The first gap of a non-separable two-dimensional optical lattice, without searching the zone

An atom in the infinite continuum has H = −(∂x² + 1.5∂y²) + V, of period 2π in each coordinate, with

V = −C₁ − C₂ − 0.2 C₃ − 0.4 C₄ − 0.1 C₅ − 0.2 C₆
C₁ = cos x
C₂ = cos y
C₃ = cos x cos y
C₄ = cos 2y
C₅ = cos 2x cos y
C₆ = cos x cos 2y

All quantities are dimensionless, and Eₙ(k) is the nth Bloch level. Bound Δ = min E₂(k) − max E₁(k).

Bounds are rounded outwards (lower ones down, upper ones up). Percentages and bounds on Δ come from the printed numbers.

First compare with separable potentials. For factors in [−1, 1], a product falls short of 1 by at most the sum of their shortfalls, and is at most the mean of their squares. Both bounds are exact at the origin:

−1 + cos x + cos y ≤ C₃ ≤ 1/2 + (1/4) cos 2x + (1/4) cos 2y
−1 + cos 2x + cos y ≤ C₅ ≤ 1/2 + (1/4) cos 4x + (1/4) cos 2y
−1 + cos x + cos 2y ≤ C₆ ≤ 1/2 + (1/4) cos 2x + (1/4) cos 4y
V ≥ V₋ = −0.25 − cos x − 0.1 cos 2x − 0.025 cos 4x − cos y − 0.475 cos 2y − 0.05 cos 4y
V ≤ V₊ = 0.5 − 1.4 cos x − 0.1 cos 2x − 1.3 cos y − 0.6 cos 2y

Their bands are sums of one-dimensional bands, whose edges are periodic or antiperiodic levels. Leaving out the constants:

axis | V₋: band 1 starts above | V₋: band 2 starts above | V₊: band 1 ends below
x | −0.398 | 0.619 | −0.651
y | −0.360 | 0.838 | −0.528

So E₁ ≤ 0.5 − 0.651 − 0.528 = −0.679 and, exciting along x, E₂ ≥ −0.25 + 0.619 − 0.36 = 0.009. That proves Δ ≥ 0.688.

Next put walls at x, y = ±π. Every Bloch state is allowed by free (Neumann) walls, and every state within hard (Dirichlet) walls obeys any Bloch condition. So at all k, E₂ is at least the second free level N₂, and E₁ at most the first hard level D₁. The box's states separate by parity. Term by term, V ≥ v = −(1×1 + 1×1 + 0.2×1 + 0.4×1 + 0.1×1 + 0.2×1) = −2.9.

The factor cosⁿ(x/2) vanishes on the walls, and has ⟨−∂x²⟩ = n²/(8n − 4) and ⟨cos hx⟩ = n!²/[(n − h)!(n + h)!]. The product with n = 2 and 2 has kinetic energy 1/3 + 1/2, and ⟨C₁⟩ = 2/3, ⟨C₂⟩ = 2/3, ⟨C₃⟩ = 4/9, ⟨C₄⟩ = 1/6, ⟨C₅⟩ = 1/9 and ⟨C₆⟩ = 1/9. So D₁ ≤ −0.688, which with the bound from V₋ gives Δ ≥ 0.697.

N₂ is the least of the second all-even free level and the other parities' lowest ones.

In large bases of sines and cosines, Ritz's method and a Schur complement, with V ≥ −2.9 on the omitted functions, give:

walls | first function | its energy | lowest level | second level
free | 1 | 0 | [−0.840, −0.839] | [0.972, 0.973]
free | sin(y/2) | 0.875 | [0.512, 0.513] | –
free | sin(x/2) | 0.75 | [0.28262, 0.28263] | –
free | sin(x/2) sin(y/2) | 1.575 | [1.400, 1.401] | –
hard | cos(x/2) cos(y/2) | −0.425 | [−0.76096, −0.76095] | –

So N₂ ≥ 0.28262, from the sin(x/2) level, D₁ ≤ −0.76095, and Δ ≥ 1.04357. Conversely, E₂ ≤ 0.28263 at k = (1/2, 0) and E₁ ≥ −0.76096 at (1/2, 1/2), so Δ ≤ 1.04359. Reflected in the walls, a box's states are Bloch states, and here the walls lose nothing within the precision. Smaller bases, with at least one function for each level, fall short of that upper bound on Δ as follows.

kinetic energy up to | free functions | N₂ ≥ | D₁ ≤ | Δ ≥ | relative shortfall | time
1 | 5 | −1.69 | −0.42 | −1.27 | 222% | 9 ms
2.5 | 10 | −0.40 | −0.42 | 0.02 | 98% | 13 ms
5 | 17 | 0.252 | −0.718 | 0.970 | 7.1% | 6 ms
10 | 33 | 0.2822 | −0.7583 | 1.0405 | 0.30% | 9 ms
20 | 60 | 0.28262 | −0.76088 | 1.04350 | 0.0086% | 10 ms

Moving one pair of walls to 0 and 2π gives N₂ ≥ −0.818 and D₁ ≤ 0.367 for x; N₂ ≥ −0.782 and D₁ ≤ 0.551 for y. Each of these fails to separate the bands.